Completing the square for HeH₃⁴⁺ as a kite

Nuclei 1,2 (charge 1) are at height z = 0, 0.3 from the z axis, at azimuths 0° and 180°; nucleus 3 (charge 1) is at (0,0,1.08); nucleus 4 (charge 2) is at (0,0,−0.72). They are held fixed. An electron in ℝ³, at distances r₁, …, r₄ from them, has H = −½Δ − 1/r₁ − 1/r₂ − 1/r₃ − 2/r₄ in atomic units. We bound its ground energy E from below by an inequality that holds point by point.

Bounds are rounded outwards (lower ones down, upper ones up). Gaps, and the percentages of them closed, come from the printed numbers.

For any real vector field F, ‖∇ψ + Fψ‖² ≥ 0 shows that E is at least the infimum of W = V + ½div F − ½|F|², V being H's potential. With unit vectors uᵢ pointing away from the nuclei, div uᵢ = 2/rᵢ. So F = u₁ + u₂ + u₃ + 2u₄ cancels V exactly, but reaches |F| = 5 far away and proves only E ≥ −12.5.

The point group C₂v makes the sites within {1,2} equivalent. The distances are
site | to 1 | to 2 | to 3 | to 4
1 | 0 | 0.6 | 1.12 | 0.78
3 | 1.12 | 1.12 | 0 | 1.8
4 | 0.78 | 0.78 | 1.8 | 0

Keep those cusps but let F = Σ fᵢuᵢ weaken with tᵢ = rᵢ/(rᵢ + 0.8). Then V + ½div F = Σ [(fᵢ − Zᵢ)/rᵢ + ½uᵢ·∇fᵢ], Zᵢ being the charges. Tuning the coefficients, and then searching among round ones nearby, gives
f₁ = 1 − 4t₁ − 2t₁² + t₁t₂ + 2t₁t₃ + 4t₁t₄,
f₃ = 1 + 2t₃ − 1.5t₃² − 3.5t₃t₄,
f₄ = 2 − 4t₄² + 1.5t₄(t₁+t₂),
and the others by symmetry. Far away every t is 1, so Σ fᵢ = 2×2 + (−2) + 1 = 3 and W = −4.5. At some nearer points, in floating point, with W from the two rounded columns before it:
point | all tᵢ | all fᵢ | V + ½div F | ½F² | W
centroid | 0.28 0.28 0.55 0.50 | 0.67 0.67 0.67 1.41 | −4.580 | 0.633 | −5.213
midway 1–2 | 0.27 0.27 0.57 0.47 | 0.66 0.66 0.70 1.49 | −4.895 | 0.311 | −5.206
midway 1–4 | 0.33 0.42 0.64 0.33 | 0.46 0.20 0.93 1.94 | −4.679 | 0.385 | −5.064
midway 1–3 | 0.41 0.47 0.41 0.61 | 0.56 0.42 0.69 1.30 | −3.624 | 1.216 | −4.840
midway 3–4 | 0.30 0.30 0.53 0.53 | 0.66 0.66 0.66 1.36 | −4.257 | 0.953 | −5.210
At a nucleus W stays finite, but can depend on the direction of approach: −5.10 ± 0.54 at 1, −4.55 ± 0.22 at 3 and −4.12 ± 0.59 at 4. The lowest value that a search finds is −5.695, at the distances 0.096, 0.70, 1.1, 0.83 from the nuclei. Points prove nothing between them, so interval arithmetic covers space, up to symmetry, with about 50000 boxes, and proves W ≥ −5.7 in all of them and beyond. Hence E ≥ −5.7.

W is concave in the coefficients, so tuning them is a convex problem. The proved floors below come from unrounded coefficients, tuned with a penalty on their size and a margin far away to spare boxes; the last column is the optimum without those, on sample points and uncertified. If ten million boxes give no proof, the penalty is raised, and the table counts only the last try. Gaps are measured from the top of −5.3796 ≤ E ≤ −5.3749, which 15 Sturmian shells give in 1.8 s.
terms in fᵢ | coefficients | E ≥ | gap/(−E) | boxes | time | optimum
tᵢ | 3 | −7.73 | 44% | 6000 | 0.5 s | −7.70
up to tᵢ² | 6 | −6.71 | 25% | 10000 | 0.2 s | −6.67
up to tᵢ⁴ | 12 | −6.36 | 18% | 100000 | 0.4 s | −6.28
up to tᵢ², tᵢtⱼ | 13 | −5.51 | 2.5% | 1000000 | 2.4 s | −5.50
up to tᵢ³, tᵢtⱼ | 16 | −5.438 | 1.2% | 2000000 | 5.4 s | −5.437
up to tᵢ⁴, tᵢtⱼ, tᵢ²tⱼ, tᵢtⱼ² | 33 | −5.409 | 0.63% | 2000000 | 5.2 s | −5.396

From the optimum −6.67, two more powers of tᵢ close 30% of the gap, and the products tᵢtⱼ instead close 90%. Leaving out one product and its symmetric partners lowers the optimum −5.50 to −5.69 for t₁t₄ (0.78 apart), −5.65 for t₃t₄ (1.8 apart), −5.57 for t₁t₃ (1.12 apart) and −5.54 for t₁t₂ (0.6 apart).